The mixture A₅B₅C in a two-dimensional trap, with Gaussian forces

Five bosons A of mass 1, five bosons B of mass 2 and one particle C of mass 4 move in ℝ², each with p²/2m + ½mx² (ħ = ω = 1). A pair at distance r has V = −0.2 exp(−r²) for AA, V = 0.4 exp(−r²) for AB, V = −0.2 exp(−r²) for AC, V = 0.2 exp(−r²) for BB and V = 0.2 exp(−r²) for BC. E is the ground-state energy.

Bounds, including those on the pairs' levels, are rounded outwards (lower ones down, upper ones up). The gap and percentages come from the printed numbers.

The total mass is 5 + 10 + 4 = 19. Post's identity makes H − 1 a sum of pair terms ½wp² + ½kr² + V, with k = mm′/19 and w = (m + m′)²/(19mm′). Bazley's projection certifies their levels.
pair | number | k | w | √(wk) | first order | level ≥
AA | 10 | 1/19 | 4/19 | 0.1053 | 0.1053 − 0.0667 | 0.0265
AB | 25 | 2/19 | 9/38 | 0.1579 | 0.1579 + 0.1600 | 0.2818
AC | 5 | 4/19 | 25/76 | 0.2632 | 0.2632 − 0.0889 | 0.1689
BB | 10 | 4/19 | 4/19 | 0.2105 | 0.2105 + 0.1000 | 0.3033
BC | 5 | 8/19 | 9/38 | 0.3158 | 0.3158 + 0.1143 | 0.4256
So E ≥ 1 + 10 × 0.0265 + 25 × 0.2818 + 5 × 0.1689 + 10 × 0.3033 + 5 × 0.4256 = 14.3155.

The internal kinetic energy of A₅ and B₅ can be reshared, since any normalized mix of pᵢ − P/N, pⱼ − P′/N′ and two species' relative momentum is conjugate to r, with P and P′ their total momenta. A share s from N bosons of total mass M gives like pairs w = 4s/M, and n unlike pairs √w = Σ√(s(N − 1)²/Mn) + √((M + M′)²/19MM′n). A gives 0.48 (was 5/19) to AA, 0.23 (was 10/19) to AB and 0.29 (was 4/19) to AC; B gives 0.2 (was 5/19) to AB, 0.55 (was 10/19) to BB and 0.25 (was 4/19) to BC (0.53 s to optimize).
pair | w, rounded down | √(wk) | first order | level ≥
AA | 0.48 × 4/5 ≥ 0.38400 | 0.1422 | 0.1422 − 0.0540 | 0.0801
AB | [√(0.23 × 16/125) + √(0.2 × 8/125) + √(9/950)]² ≥ 0.14596 | 0.1240 | 0.1240 + 0.1837 | 0.2586
AC | [√(0.29 × 16/25) + √(81/1900)]² ≥ 0.40613 | 0.2924 | 0.2924 − 0.0837 | 0.2038
BB | 0.55 × 2/5 ≥ 0.22000 | 0.2152 | 0.2152 + 0.0989 | 0.3070
BC | [√(0.25 × 8/25) + √(49/950)]² ≥ 0.26005 | 0.3309 | 0.3309 + 0.1120 | 0.4386
Now E ≥ 1 + 10 × 0.0801 + 25 × 0.2586 + 5 × 0.2038 + 10 × 0.3070 + 5 × 0.4386 = 14.5480.

From above take exp(−½Σar²), with a = 0.081 for AA, 0.047 for AB, 0.26 for AC, 0.18 for BB and 0.36 for BC. A pair has ⟨r²⟩ = R and ⟨exp(−r²)⟩ = (1 + R)^(−1), where R is its resistance in a network of conductances a. Modes within A have stiffness 5 × 0.081 + 5 × 0.047 + 1 × 0.26 = 0.9 and within B have stiffness 5 × 0.047 + 5 × 0.18 + 1 × 0.36 = 1.495. Energies are rounded up.
pair | R | (1/2)a(1/m + 1/m′) | (1/2)kR | ⟨V⟩ | all such pairs
AA | 2/0.9 ≈ 2.2222 | 0.08100 | 0.05848 | −0.06206 | 0.77420
AB | (4/5)/0.9 + (4/5)/1.495 + 1/1.9298 ≈ 1.9422 | 0.03525 | 0.10223 | 0.13596 | 6.83600
AC | (4/5)/0.9 + 1/2.011 ≈ 1.3862 | 0.16250 | 0.14592 | −0.08381 | 1.12305
BB | 2/1.495 ≈ 1.3378 | 0.09000 | 0.14083 | 0.08556 | 3.16390
BC | (4/5)/1.495 + 1/2.4172 ≈ 0.94882 | 0.13500 | 0.19976 | 0.10263 | 2.18695
With the centre of mass, E ≤ 15.0841.

So 14.5480 ≤ E ≤ 15.0841. The gap 0.5361 is 9.2% of the trial state's Σ|⟨V⟩| = 5.81, and resharing closed 30% of Post's. Gaussians of the unrounded widths overshoot the reshared levels by totals of 0.0272 for AA, 0.4292 for AB, 0.0240 for AC, 0.0162 for BB and 0.0041 for BC, leaving 0.0354 for the trial state's extra kinetic energy and rounding. Repulsion wins, as E is above the free 11.

Changing only AB gives:
V for AB | A's share to AB | Post | reshared | upper
−0.4 exp(−r²) | 0.6 | 6.403 | 6.766 | 6.917
0.2 exp(−r²) | 0.26 | 12.988 | 13.170 | 13.308
0.8 exp(−r²) | 0.31 | 16.000 | 16.151 | 18.147